Local energies for a lattice exciton on an open chain of three sites

The bonds ⟨ij⟩ are 1–2, 2–3. An electron hops with amplitude −t and a hole with −t′. They have energy U on the same site and V on bonded sites. Enclose the lowest eigenvalue E₀ for
  (a) t = 1; t′ = 2; U = −2; V = 0
  (b) t = 1; t′ = 3; U = −12; V = 0
  (c) t = 1; t′ = 4; U = −8; V = −1

Bounds are rounded outwards (lower ones down, upper ones up). Percentages come from the rounded numbers as printed.

(a) Let ψ depend on the particles' sites, in the order named. No off-diagonal element is positive, so by Perron–Frobenius some ground state is nonnegative and has every symmetry. Up to the site permutation (1 3), the amplitudes (with their weights) are ψ₁ on [1,1] (2), ψ₂ on [1,2] (2), ψ₃ on [1,3] (2), ψ₄ on [2,1] (2), ψ₅ on [2,2] (1). The weight w counts the configurations that share an amplitude. H is symmetric for the squared norm Σ wψ², and ⟨H⟩ = Σ wψ(Hψ)/Σ wψ². On the amplitudes, H acts as
  (Hψ)₁ = −2ψ₁ − 2ψ₂ − ψ₄
  (Hψ)₂ = −2ψ₁ − 2ψ₃ − ψ₅
  (Hψ)₃ = −2ψ₂ − ψ₄
  (Hψ)₄ = −ψ₁ − ψ₃ − 2ψ₅
  (Hψ)₅ = −2ψ₂ − 4ψ₄ − 2ψ₅
The row sums are −5, −5, −3, −4, −8, so E₀ ≥ −8 (Gershgorin).

For any positive ψ, the lowest level is a weighted average of the entry-by-entry ratios Hψ/ψ, as the overlap of ψ with that nonnegative ground state shows. So the least ratio is a lower bound (Barta), while ⟨H⟩ is an upper bound. ψ = (3, 3, 2, 3, 5) gives Hψ = (−15, −15, −9, −15, −28), with ratios −5, −5, −4.5, −5, −5.6. The least gives E₀ ≥ −28/5 = −5.6, and ⟨H⟩ = (−90 − 90 − 36 − 90 − 140)/(18 + 18 + 8 + 18 + 25) = −446/87 ≤ −5.1264.

ψ = (10, 10, 6, 11, 20) gives Hψ = (−51, −52, −31, −56, −104), with ratios of about −5.1, −5.2, −5.17, −5.09, −5.2. The least gives E₀ ≥ −26/5 = −5.2, and ⟨H⟩ = (−1020 − 1040 − 372 − 1232 − 2080)/(200 + 200 + 72 + 242 + 400) = −2872/557 ≤ −5.1561.

ψ = (37, 38, 23, 41, 76) gives Hψ = (−191, −196, −117, −212, −392), with ratios of about −5.16, −5.16, −5.09, −5.17, −5.16. The least gives E₀ ≥ −212/41 ≥ −5.1708, and ⟨H⟩ = (−14134 − 14896 − 5382 − 17384 − 29792)/(2738 + 2888 + 1058 + 3362 + 5776) ≤ −5.1566.

Hence −5.1708 ≤ E₀ ≤ −5.1566, a gap of 0.45% of the trial energy's depth below the best unsymmetrized configuration (at −2). Numerically (uncertified) E₀ ≈ −5.1567, so the lower bound has over 99% of the slack.

(b) Now
  (Hψ)₁ = −12ψ₁ − 3ψ₂ − ψ₄
  (Hψ)₂ = −3ψ₁ − 3ψ₃ − ψ₅
  (Hψ)₃ = −3ψ₂ − ψ₄
  (Hψ)₄ = −ψ₁ − ψ₃ − 3ψ₅
  (Hψ)₅ = −2ψ₂ − 6ψ₄ − 12ψ₅
The row sums are −16, −7, −4, −5, −20, so E₀ ≥ −20.

ψ = (2, 1, 1, 1, 3) gives Hψ = (−28, −12, −4, −12, −44), with ratios of about −14, −12, −4, −12, −14.67. The least gives E₀ ≥ −44/3 ≥ −14.6667, and ⟨H⟩ = (−112 − 24 − 8 − 24 − 132)/(8 + 2 + 2 + 2 + 9) = −300/23 ≤ −13.0434.

ψ = (7, 3, 1, 4, 15) gives Hψ = (−97, −39, −13, −53, −210), with ratios of about −13.86, −13, −13, −13.25, −14. The least gives E₀ ≥ −14, and ⟨H⟩ = (−1358 − 234 − 26 − 424 − 3150)/(98 + 18 + 2 + 32 + 225) = −5192/375 ≤ −13.8453.

ψ = (33, 14, 5, 20, 79) gives Hψ = (−458, −193, −62, −275, −1096), with ratios of about −13.88, −13.79, −12.4, −13.75, −13.87. The least gives E₀ ≥ −458/33 ≥ −13.8788, and ⟨H⟩ = (−30228 − 5404 − 620 − 11000 − 86584)/(2178 + 392 + 50 + 800 + 6241) ≤ −13.8532.

Hence −13.8788 ≤ E₀ ≤ −13.8532, a gap of 1.4% of the trial energy's depth below the best unsymmetrized configuration (at −12). Numerically E₀ ≈ −13.8542, so the lower bound has 96% of the slack.

(c) Now
  (Hψ)₁ = −8ψ₁ − 4ψ₂ − ψ₄
  (Hψ)₂ = −4ψ₁ − ψ₂ − 4ψ₃ − ψ₅
  (Hψ)₃ = −4ψ₂ − ψ₄
  (Hψ)₄ = −ψ₁ − ψ₃ − ψ₄ − 4ψ₅
  (Hψ)₅ = −2ψ₂ − 8ψ₄ − 8ψ₅
The row sums are −13, −10, −5, −7, −18, so E₀ ≥ −18.

ψ = (3, 2, 1, 3, 6) gives Hψ = (−35, −24, −11, −31, −76), with ratios of about −11.67, −12, −11, −10.33, −12.67. The least gives E₀ ≥ −38/3 ≥ −12.6667, and ⟨H⟩ = (−210 − 96 − 22 − 186 − 456)/(18 + 8 + 2 + 18 + 36) = −485/41 ≤ −11.8292.

ψ = (8, 6, 3, 8, 19) gives Hψ = (−96, −69, −32, −95, −228), with ratios of about −12, −11.5, −10.67, −11.875, −12. The least gives E₀ ≥ −12, and ⟨H⟩ = (−1536 − 828 − 192 − 1520 − 4332)/(128 + 72 + 18 + 128 + 361) = −8408/707 ≤ −11.8925.

ψ = (36, 26, 12, 37, 89) gives Hψ = (−429, −307, −141, −441, −1060), with ratios of about −11.92, −11.81, −11.75, −11.92, −11.91. The least gives E₀ ≥ −441/37 ≥ −11.9190, and ⟨H⟩ = (−30888 − 15964 − 3384 − 32634 − 94340)/(2592 + 1352 + 288 + 2738 + 7921) ≤ −11.9004.

Hence −11.9190 ≤ E₀ ≤ −11.9004, a gap of 0.48% of the trial energy's depth below the best unsymmetrized configuration (at −8). Numerically E₀ ≈ −11.9007, so the lower bound has 98% of the slack.